Certified correlations of the spin-(1, ½, 1) Heisenberg ladder with decorated rungs

Each cell n ∈ ℤ has spins aₙ, bₙ and cₙ of lengths 1, ½ and 1 (ħ = 1), and

H = Σₙ [aₙ·aₙ₊₁ + cₙ·cₙ₊₁ − 0.5 (aₙ·bₙ + bₙ·cₙ)].

Bound the mean of O = (cₙ·aₙ₊₁)², averaged over n, in every ground state, and then other correlations.

Bounds, including those on probabilities, are rounded outwards (lower ones down, upper ones up). Widths and probabilities come from the printed bounds.

The spectrum of O runs from 1 to 4. A matrix-product state of bond dimension χ = 48 has energy at most U = −3.1434 per cell. A ground state of H is a trial state for H + tΣₙO, so if that operator's energy is at least L(t), then t⟨O⟩ ≥ L(t) − U.

For t = −1, that operator is the sum of the translates of

K = a₂·a₃ + c₁·c₂ − 0.5 a₂·b₂ − 0.5 b₂·c₂ − 0.5 (c₁·a₂)² − 0.5 (c₂·a₃)².

The lowest sectors of K begin at −6.069 for total spin ½, −5.132 for 3/2 and −3.877 for 5/2. So ⟨O⟩ ≤ (−6.069 + 3.1434)/(−1) ≤ 2.926.

Averaged over translations, any state's density matrix on the consecutive sites c₁, a₂, b₂, c₂, a₃, b₃, c₃, a₄ (written c₁…a₄) has equal marginals on its first and last five spins. Minimizing the energy over all such matrices, at round values of t picked with hindsight from the optimization below, gives:

t | L(t) | ⟨O⟩
−1 | −5.559 | ≤ 2.416
−0.5 | −4.322 | ≤ 2.358
−0.2 | −3.6908 | ≤ 2.737
0.5 | −2.642 | ≥ 1.002
1 | −2.064 | ≥ 1.079
2 | −1.000 | ≥ 1.071

With t optimized for each side, and shown rounded, the interval closes as follows. Each row rests on separate certificates, which are not printed. At infinite t, H drops out, which leaves a bound on O alone, such as an end of its spectrum. Widths are fractions of the operator's spectral range.

best cluster tried of each length, by L(0) | L(0) | best t (lower, upper) | ⟨O⟩ | width | time
c₁…a₃ | −4.180 | ∞, −1.299 | 1 to 2.872 | 62% | 0.1 s
a₁…c₂ | −4.180 | ∞, −1.4106 | 1 to 2.884 | 63% | 0.2 s
a₁…a₃ | −3.759 | ∞, −0.999 | 1 to 2.511 | 50% | 0.3 s
c₁…a₄ | −3.335 | 1.204, −0.6188 | 1.082 to 2.344 | 42% | 2 s

Without any U, c₁…a₄ allows 1 to 4; with U = −2.49999 (χ = 1), 1 to 3.018; with U = −2.79 (χ = 2), 1 to 2.768; with U = −3.081 (χ = 4), 1.040 to 2.438; with U = −3.112 (χ = 8), 1.058 to 2.393.

The same method bounds other means. The last two columns, from the density matrix that gives L(0) and from the trial state, are uncertified.

operator | spectral range | proved on c₁…a₄ | width | at L(0) | trial state
aₙ·aₙ₊₁ | 3 | −1.501 to −1.244 | 8.6% | −1.452 | −1.360
aₙ·bₙ | 1.5 | −0.092 to 0.5 | 39% | 0.430 | 0.424
cₙ·aₙ₊₁ | 3 | −1.253 to 0.467 | 57% | −0.536 | −0.604
(cₙ·aₙ₊₁)² | 3 | 1.082 to 2.344 | 42% | 1.628 | 1.673
aₙ·cₙ | 3 | −0.492 to 0.997 | 50% | 0.556 | 0.604
bₙ·aₙ₊₁ | 1.5 | −0.825 to 0.114 | 63% | −0.459 | −0.460
bₙ·bₙ₊₁ | 1 | −0.719 to 0.195 | 91% | −0.356 | −0.304
aₙ·bₙ₊₁ | 1.5 | −0.890 to 0.153 | 70% | −0.645 | −0.460
cₙ·aₙ₊₂ | 3 | −0.614 to 0.998 | 54% | 0.503 | 0.585

These averages over n have consequences. The spins aₙ and aₙ₊₁ are entangled for at least some n, as −1.244 < −1, the limit for separable states. The spins aₙ and bₙ add up to ½ with mean probability 0.0 to 39.5%. The signs of ⟨aₙ·bₙ⟩, ⟨cₙ·aₙ₊₁⟩, ⟨aₙ·cₙ⟩, ⟨bₙ·aₙ₊₁⟩, ⟨bₙ·bₙ₊₁⟩, ⟨aₙ·bₙ₊₁⟩ and ⟨cₙ·aₙ₊₂⟩ stay open.